Grand potential of free fermions on the square lattice with two types of bond at T = 1

The infinite square lattice has a site at each integer (r₁,r₂). Sites that differ by (1,0) share a bond of type 1, and those that differ by (0,1) share a bond of type 2. Spinless fermions hop with the one-particle matrix h, whose elements are −2 on type 1 and −1 on type 2, with site energies 1 measured from the chemical potential. With Boltzmann's constant 1, bound W = 1/2 − T ln 2 − Ω, where Ω is the grand potential per site.

Bounds are rounded outwards (lower ones down, upper ones up), and the gaps between them come from the printed numbers.

Over h's eigenvalues ε, Ω = ⟨ε⟩/2 − T⟨ln 2cosh(ε/2T)⟩. So W is the mean of g(x) = ln cosh((1/2)√x) over the spectrum of x = h². As a sum of T ln(1 + x/ν²) over Matsubara frequencies ν, g has derivatives of alternating sign. The largest absolute row sum of h is 7, so x ≤ 49.

Summing the squares in a row of hᵏ gives the diagonal of h²ᵏ.
h²: 2×2² + 3×1² = 11; h⁴: 11² + 8×4² + 2×2² + 2×1² = 259; h⁶: 2×42² + 31² + 2×30² + 10×12² + 2×8² + 4×6² + 2×3² + 2×1² = 8021; h⁸: 259² + 2×152² + 4×144² + 2×136² + 2×112² + 2×58² + 4×48² + 6×32² + 8×24² + 2×16² + 4×8² + 2×4² + 2×1² = 285811.

For k = 0, 1, …, the moments mₖ = ⟨xᵏ⟩ begin 1, 11, 259, 8021, 285811, 11034481, 447584941, 18754822139. The means of (49 − x)xᵏ begin 38, 280, 4670, 107218, 2970258, 93104628.

A Gauss, Radau or Lobatto rule replaces the spectrum by a few weighted nodes with the same moments up to order K, fixing none, one or both ends of x's range as nodes. The others are the roots of a polynomial that is orthogonal under the weight which vanishes at those ends. The rule integrates a Hermite interpolant of g, whose remainder has one sign, so rules with a node at 0 give lower bounds and the others upper bounds.
K = 1: Lobatto gives (38/49) g(0) + (11/49) g(49), so W ≥ 0.630.
   Gauss gives g(11), so W ≤ 1.001.
K = 2: Radau gives (138/259) g(0) + (121/259) g(259/11), so W ≥ 0.813.
   Radau gives (722/791) g(140/19) + (69/791) g(49) ≈ 0.665 + 0.245, so W ≤ 0.910.
K = 3: Lobatto gives 0.4329 g(0) + 0.5194 g(467/28) + (423/8869) g(49) ≈ 0 + 0.709 + 0.134, so W ≥ 0.843.
   Gauss, from the roots of 23x² − 862x + 3525, gives 0.7751 g(4.672) + 0.2249 g(32.81) ≈ 0.385 + 0.489, so W ≤ 0.874.
K = 4: Radau, from the roots of 1175x² − 59249x + 538256, gives 0.35456 g(0) + 0.52058 g(11.89) + 0.12486 g(38.54) ≈ 0 + 0.553 + 0.301, so W ≥ 0.854.
   Radau, from the roots of 8255x² − 230557x + 684345, gives 0.6759 g(3.376) + 0.29302 g(24.553) + 0.03109 g(49) ≈ 0.2523 + 0.5249 + 0.0873, so W ≤ 0.865.
K = 5: Lobatto, from the roots of x² − 40.302x + 289.26, gives 0.30883 g(0) + 0.49924 g(9.343) + 0.17012 g(30.96) + 0.021811 g(49) ≈ 0 + 0.4399 + 0.3560 + 0.0612, so W ≥ 0.8571.
   Gauss, from the roots of 286263x³ − 17849003x² + 259095652x − 523275918, gives 0.57901 g(2.4017) + 0.33889 g(18.254) + 0.08210 g(41.70) ≈ 0.15879 + 0.49374 + 0.20830, so W ≤ 0.8609.

Gaps are relative to the last row's midpoint, W ≈ 0.859, and some odd K are skipped.
K | W ≥ | W ≤ | gap/W
6 | 0.8584 | 0.8598 | 0.16%
7 | 0.85884 | 0.85933 | 0.057%
8 | 0.85900 | 0.85919 | 0.022%
10 | 0.859080 | 0.859107 | 0.0031%
12 | 0.8590912 | 0.8590953 | 0.00048%
14 | 0.85909291 | 0.85909352 | 7.1×10⁻⁵%
These rules and 20 exact moments took 0.08 s. The high-temperature series begins 11/8 − 259/192 + 8021/2880 − 4858787/645120 ≈ −4.720, with growing terms from the second on. Over a range of T, K = 8 gives:
T | W ≥ | W ≤
4 | 0.325006 | 0.325007
2 | 0.572235 | 0.572237
1 | 0.85900 | 0.85919
1/2 | 1.0868 | 1.0923
1/4 | 1.220 | 1.245

The derivatives of ½√x tanh(√x/2T) and of √x alternate too. At K = 14, the first gives the energy −0.7505282 ≤ ⟨H − μN⟩ ≤ −0.7505205 per site, hence for the entropy s = (⟨H − μN⟩ − Ω)/T, 0.3017118 ≤ s ≤ 0.3017203. The second gives −0.905 ≤ Ω ≤ −0.882 at T = 0.